Bounding H² instead of H: five Pauli strings on four qubits

Each site has a spin ½ with Pauli matrices X, Y, Z, and a string is a product of these. Enclose the lowest eigenvalue E₀ of
  (a) H = X₄ + 2Z₄ + X₁X₃ + 2Z₁Z₄ + Y₂Z₃
  (b) H = −3X₄ − 2Z₄ − X₁X₃ − 2Z₁Z₄ − 2Y₂Z₃

Bounds, including intermediate ones, are rounded outwards (lower ones down, upper ones up). Percentages come from the rounded numbers as printed.

(a) A sum Σ aP of mutually anticommuting strings squares to Σ a², so it is at least −√(Σ a²). Splitting the terms into such groups,
  X₁X₃ + 2Z₁Z₄ ≥ −√(1 + 4) = −√5
  X₄ + 2Z₄ ≥ −√(1 + 4) = −√5
  Y₂Z₃ ≥ −1
and E₀ ≥ −1 − 2√5 ≥ −5.4722.

In H², only commuting pairs leave cross terms:
  2(X₄)(X₁X₃) = 2X₁X₃X₄
  2(X₄)(Y₂Z₃) = 2Y₂Z₃X₄
  2(2Z₄)(X₁X₃) = 4X₁X₃Z₄
  2(2Z₄)(2Z₁Z₄) = 8Z₁
  2(2Z₄)(Y₂Z₃) = 4Y₂Z₃Z₄
  2(2Z₁Z₄)(Y₂Z₃) = 4Z₁Y₂Z₃Z₄
So H² = 11 + 2X₁X₃X₄ + 2Y₂Z₃X₄ + 4X₁X₃Z₄ + 8Z₁ + 4Y₂Z₃Z₄ + 4Z₁Y₂Z₃Z₄.

Grouping again,
  8Z₁ + 2X₁X₃X₄ + 4X₁X₃Z₄ ≤ √(64 + 4 + 16) = 2√21
  2Y₂Z₃X₄ + 4Y₂Z₃Z₄ ≤ √(4 + 16) = 2√5
  4Z₁Y₂Z₃Z₄ ≤ 4
Thus H² ≤ 15 + 2√5 + 2√21 and E₀ ≥ −5.3514.

Squaring once more helps. B = H² − 11 has B² = 120 + 32Z₁Y₂Z₃X₄ − 32Y₁Y₂Y₃ + 64Z₁Y₂Z₃Z₄ + 64Y₂Z₃Z₄ + 32Z₁, where
  −32Y₁Y₂Y₃ + 64Y₂Z₃Z₄ ≤ √(1024 + 4096) = 32√5
  32Z₁Y₂Z₃X₄ + 64Z₁Y₂Z₃Z₄ ≤ √(1024 + 4096) = 32√5
  32Z₁ ≤ 32
so B ≤ 17.1788 and E₀ ≥ −5.3084.

For an upper bound, take these blocks side by side (unnormalized, with Z = 1 on ↑):
  |↑↑↑⟩ − 7|↑↑↓⟩ + |↓↓↓⟩ on sites 1, 3 and 4, with ⟨Z₃⟩ = 49/51, ⟨X₄⟩ = ⟨X₁X₃⟩ = −14/51, ⟨Z₄⟩ = −49/51, ⟨Z₁Z₄⟩ = −47/51
  |↑⟩ − i|↓⟩ on site 2, with ⟨Y₂⟩ = −1
A term's mean is the product of its parts' means in the blocks. This gives ⟨H⟩ = −14/51 + 2·(−49/51) − 14/51 + 2·(−47/51) + (−1)·(49/51) = −269/51 ≤ −5.2745.

Hence −5.3084 ≤ E₀ ≤ −5.2745, a gap of 0.64% of the trial energy's depth below the spectrum's mean (at 0). Numerically (uncertified) E₀ ≈ −5.2925, so the upper bound has 53% of the slack.

(b) Grouping the terms,
  −X₁X₃ − 2Y₂Z₃ ≥ −√(1 + 4) = −√5
  −3X₄ − 2Z₄ ≥ −√(9 + 4) = −√13
  −2Z₁Z₄ ≥ −2
and E₀ ≥ −2 − √5 − √13 ≥ −7.8417.

The cross terms are
  2(−3X₄)(−X₁X₃) = 6X₁X₃X₄
  2(−3X₄)(−2Y₂Z₃) = 12Y₂Z₃X₄
  2(−2Z₄)(−X₁X₃) = 4X₁X₃Z₄
  2(−2Z₄)(−2Z₁Z₄) = 8Z₁
  2(−2Z₄)(−2Y₂Z₃) = 8Y₂Z₃Z₄
  2(−2Z₁Z₄)(−2Y₂Z₃) = 8Z₁Y₂Z₃Z₄
So H² = 22 + 6X₁X₃X₄ + 12Y₂Z₃X₄ + 4X₁X₃Z₄ + 8Z₁ + 8Y₂Z₃Z₄ + 8Z₁Y₂Z₃Z₄.

Grouping again,
  6X₁X₃X₄ + 12Y₂Z₃X₄ + 8Z₁Y₂Z₃Z₄ ≤ √(36 + 144 + 64) = 2√61
  4X₁X₃Z₄ + 8Y₂Z₃Z₄ ≤ √(16 + 64) = 4√5
  8Z₁ ≤ 8
Thus H² ≤ 30 + 4√5 + 2√61 and E₀ ≥ −7.3868.

Squaring once more helps. B = H² − 22 has B² = 388 + 192Z₁Y₂Z₃X₄ − 64Y₁Y₂Y₃ + 128Z₁Y₂Z₃Z₄ + 128Y₂Z₃Z₄ + 128Z₁, where
  −64Y₁Y₂Y₃ + 128Y₂Z₃Z₄ ≤ √(4096 + 16384) = 64√5
  192Z₁Y₂Z₃X₄ + 128Z₁Y₂Z₃Z₄ ≤ √(36864 + 16384) = 64√13
  128Z₁ ≤ 128
so B ≤ 29.8306 and E₀ ≥ −7.1994.

For an upper bound, start from the uniform mixture with Z₁ = Y₂Z₃ = Z₄ = 1. With c = cos θ and s = sin θ, U = exp(iθG/2) has U†PU = cP + i·sPG if P anticommutes with G. Apply U in turn for
  G = Y₄, c₁ = 4/5, s₁ = −3/5
  G = X₁Y₂Y₃, c₂ = 24/25, s₂ = −7/25
Only products of the fixed strings have nonzero means in the starting state, so ⟨X₄⟩ = −s₁ = 3/5, ⟨Z₄⟩ = c₁ = 4/5, ⟨X₁X₃⟩ = −s₂ = 7/25, ⟨Z₁Z₄⟩ = c₁c₂ = 96/125, ⟨Y₂Z₃⟩ = c₂ = 24/25. This gives ⟨H⟩ = −3·(3/5) − 2·(4/5) − 7/25 − 2·(96/125) − 2·(24/25) = −7.136.

Hence −7.1994 ≤ E₀ ≤ −7.136, a gap of 0.89% of the trial energy's depth below the spectrum's mean (at 0). Numerically E₀ ≈ −7.1467, so the lower bound has 83% of the slack.